15 particles with the screened vortex repulsion K₀(2r) in a periodic 2D cell

15 identical classical particles lie in a periodic cell of area 15, which is a 60° rhombus. They and their images interact by v(r) = K₀(2r). Enclose e₀, the least value of the energy per particle e.

Bounds, including those on the frustration, are rounded outwards (lower ones down, upper ones up). Gaps come from the printed bounds.

The edges are 4.162, 4.162, and the wave exp(2πik·x) with indices (n₁ n₂) has k² = q/12.99, where q = n₁² + n₂² − n₁n₂. Take Ewald's split v = s + w with s = ∫ exp(−τr²) exp(−1/τ) dτ/(2τ) over τ > π, and let a hat denote the Fourier transform. Then e = b + ½ Σ s(r) + ½ Σ m ŵ(k). The first sum is over a particle's partners and images, averaged over particles, and the second over k ≠ 0, with m = |Σ exp(2πik·x)|²/225. The constant is b = [ŵ(0) − w(0)]/2 = 0.355735. Both sums are nonnegative, so e₀ ≥ 0.3557.

A Bravais lattice fits if its reciprocal basis has integer indices with determinant ±15. The best found are:
basis | q | first three r (partners) | ½ Σ s | ½ Σ m ŵ | e, at most
(1 4) (4 1) | 13, 13 | 1 (4), 1.387 (2), 1.442 (2) | 0.00859 | 0.00927 | 0.37360
(3 0) (1 5) | 9, 21 | 0.832 (2), 1.271 (4), 1.665 (2) | 0.0158 | 0.0174 | 0.3890
(3 3) (2 −3) | 9, 19 | 0.832 (2), 1.209 (2), 1.387 (2) | 0.01587 | 0.01745 | 0.3891
(1 3) (5 0) | 7, 25 | 0.734 (2), 1.387 (2), 1.442 (2) | 0.03005 | 0.03355 | 0.4194
The best of 304 numerical descents is lower by 0.00019. A particle's nearest partners average 0.8 at 0.95, 1.6 at 0.99–1.00, 0.8 at 1.06, 1.2 at 1.13–1.14, 0.8 at 1.19 and 0.8 at 1.27, and its verified energy gives e₀ ≤ 0.37341.

Following Delsarte and Yudin, move a function g(x) = Σ g_k cos(2πk·x)/15 from the first sum to the second. Both stay nonnegative if g lies below s summed over images and g_k ≥ −ŵ(k), and the bound rises by [g₀ − g(0)]/2. Linear programs find g, and Taylor bounds on boxes prove the inequality. Gaps are relative to the 0.0177 between b and the upper bound. Unused waves have g_k = 0, so their ½ Σ m ŵ is dropped, which is listed for the best trial on the same scale. The relaxed (dual) optimum can give an unused wave an impossible m ≤ −0.002, and the first with k² < 5.5 is named.
q up to | waves | lower bound | gap | dropped | violated | seconds
4 | 18 | 0.3598 | 77% | 50% | m(3 2) = −0.21 | 0.08
7 | 30 | 0.3612 | 69% | 47% | m(3 3) = −0.31 | 0.2
13 | 54 | 0.36551 | 45% | 14% | m(5 4) = −0.075 | 0.1
28 | 108 | 0.37035 | 17% | under 0.1% | m(6 5) = −0.084 | 0.07
43 | 162 | 0.37055 | 16% | under 0.1% | m(9 5) = −0.055 | 0.2
64 | 240 | 0.37058 | 16% | under 0.1% | m(9 7) = −0.023 | 0.1
So 0.37058 ≤ e₀ ≤ 0.37341.

Some waves of the best certificate, with m averaged over those related by symmetry (uncertified; 0 means zero within the solvers' tolerance):
indices | number | q | k | ŵ | ŵ + g_k | m, relaxed | m, trial
(1 1) | 6 | 1 | 0.277 | 0.510 | 0.506 | 0 | 7×10⁻⁵
(2 1) | 6 | 3 | 0.481 | 0.169 | 0.157 | 0 | 0.00052
(2 2) | 6 | 4 | 0.555 | 0.108 | 0.0954 | 0 | 0.00062
(3 2) | 12 | 7 | 0.734 | 0.0333 | 0.0220 | 0 | 0.0027
(3 3) | 6 | 9 | 0.832 | 0.0165 | 0.00600 | 0 | 0.0038
(4 2) | 6 | 12 | 0.961 | 0.00620 | 0 | 0.022 | 0.064
(4 3) | 12 | 13 | 1.000 | 0.00453 | 0 | 0.12 | 0.17
(4 4) | 6 | 16 | 1.110 | 0.00181 | 0 | 0.73 | 0.38
(5 3) | 12 | 19 | 1.209 | 0.000748 | 0 | 0.0026 | 0.050
(5 4) | 12 | 21 | 1.271 | 0.000420 | 0.00037 | 0 | 0.039
Over all waves, and from unrounded values, the trial's ½ Σ (ŵ + g_k) m is 46% of the gap, with 13% from (3 2), and its pairs' s − g is the rest.

The infinite triangular crystal has e = 0.36994. This cell provably frustrates it, by between 0.00064 and 0.0035 per particle.